Lowest energy at 4 flux quanta per cell in a rectangular lattice with plane group pm

A spinless charge in the infinite plane has H = (−i∇ − A)² + V, with

V = −0.05 C₁ − 0.05 C₂ + 0.05 C₃
C₁ = cos y
C₂ = sin y
C₃ = cos x cos y

The coordinates are the phases bᵢ·r of the cell's reciprocal basis, so ∇² = ∂x² + 0.75∂y², with energies in units of ħ²b₁²/2m. Reciprocal vectors G = (h, j) have integer entries, and |G|² = h² + 0.75j². Lengths are in units of 1/b₁. The field B = curl A is uniform, and B times the cell's area is 2π × 4. Bound the bottom E₀ of the spectrum.

Bounds are rounded outwards (lower ones down, upper ones up) unless marked ≈, and the factors exp(−X/2) and √(1 − exp(−X)) below are rounded up. Percentages come from the printed numbers.

The cell's area is 4π²/√0.75, so B ≈ 0.551328895, and without V the Landau levels are (2n + 1)B. Term by term V ≥ −(0.05×1 + 0.05×1 + 0.05×1) = −0.15, and subdividing the cell proves V ≥ v = −0.112. Hence E₀ ≥ B + v ≥ 0.4393. By the diamagnetic inequality, E₀ is also at least its value with no field, which plane waves put above −0.0037. To mix the two, let K = (−i∇ − A)² ≥ B and write H = 0.9K + (0.1K + V). The bracket is at least the bottom of −0.1∇² + V, which plane waves put above −0.0300. So E₀ ≥ 0.9B − 0.0300 ≥ 0.4661, better than either.

Let P project on the lowest Landau level. It turns a wave exp(iG·r) into exp(−X/2) times a unitary, with X = |G|²/2B. These are the waves of V and V²:

wave | G² | sum of coefficients' sizes ≤ | X | exp(−X/2) ≤
C₁ | 0.75 | 1 | 0.6802 | 0.712
C₂ | 0.75 | 1 | 0.6802 | 0.712
C₃ | 1.75 | 1 | 1.587 | 0.453
C₄ = cos x | 1 | 1 | 0.907 | 0.636
C₅ = cos 2y | 3 | 1 | 2.72 | 0.257
C₆ = sin 2y | 3 | 1 | 2.72 | 0.257
C₇ = cos 2x | 4 | 1 | 3.628 | 0.164
C₈ = cos x cos 2y | 4 | 1 | 3.628 | 0.164
C₉ = cos x sin 2y | 4 | 1 | 3.628 | 0.164
C₁₀ = cos 2x cos 2y | 7 | 1 | 6.35 | 0.042

So ‖PVP‖ ≤ 0.05×0.712 + 0.05×0.712 + 0.05×0.453 = 0.09385. Each wave leaks out of the level with amplitude √(1 − exp(−X)), so the squared coupling to higher levels is at most (0.05×0.703 + 0.05×0.703 + 0.05×0.892)² ≤ 0.01321. It's also at most ‖PV²P‖, and
V² = 0.003125 − 0.0025 C₄ + 0.000625 C₅ + 0.0025 C₆ + 0.000625 C₇ − 0.0025 C₈ − 0.0025 C₉ + 0.000625 C₁₀
makes that at most 0.003125 + 0.0025×0.636 + 0.000625×0.257 + 0.0025×0.257 + 0.000625×0.164 + 0.0025×0.164 + 0.0025×0.164 + 0.000625×0.042 ≤ 0.00647. The two blocks of H are at least B − 0.09385 ≥ 0.45747 and 3B + v ≥ 1.54198. The 2×2 matrix with that diagonal and squared coupling 0.00647 gives E₀ ≥ 0.4515, which is no improvement. From above, the level's Gaussian state damps each wave by exp(−X). Centred at (1, 1/6)π, where C₁ ≈ 0.866, C₂ ≈ 0.500 and C₃ ≈ −0.866, it gives E₀ ≤ 0.5079.

The unitaries for (1, 0) and (0, 1) commute up to exp(±2πi × 1/4), so they reduce to 4×4 clock and shift matrices, times phases exp(iθ₁) and exp(iθ₂). Now let P keep N levels. At each θ, Ritz's method gives an upper bound. Any E < (2N + 1)B + v is a lower one if no eigenvalue falls below it on subtracting [PV²P − (PVP)²]/[(2N + 1)B + v − E] (Schur). The best state's energy is stationary in θ, so a grid of half-spacing δ misses it by at most ½Σ|V(G)|(|h| + |j|)²δ² ≈ 0.135δ², an allowance that the lower bounds include.

N | (2N + 1)B + v | E₀ ≥ | E₀ ≤ | width/(B − E₀) | allowance for θ | time
1 | 1.54 | 0.4972 | 0.4986 | 2.6% | 2.9×10⁻⁵ | 0.2 s
2 | 2.64 | 0.49770 | 0.49812 | 0.78% | 3.2×10⁻⁶ | 0.6 s
4 | 4.85 | 0.497754 | 0.497772 | 0.034% | 3.2×10⁻⁶ | 0.5 s
8 | 9.26 | 0.4977551 | 0.4977584 | 0.0062% | 3.2×10⁻⁶ | 0.9 s

So 0.4977551 ≤ E₀ ≤ 0.4977584, and the lattice lowers the energy by between 0.0535704 and 0.0535738. The lowest level's upper bound alone finds 98% of the proved 0.0535704. At other fields:

flux quanta | B | E₀ | B − E₀
0 | 0 | [−0.0037, −0.0036] | [0.0036, 0.0037]
2 | 0.27566 | [0.2375, 0.2377] | [0.0379, 0.0382]
4 | 0.551328895 | [0.4977551, 0.4977584] | [0.0535704, 0.0535738]
8 | 1.10266 | [1.0314, 1.0316] | [0.0710, 0.0713]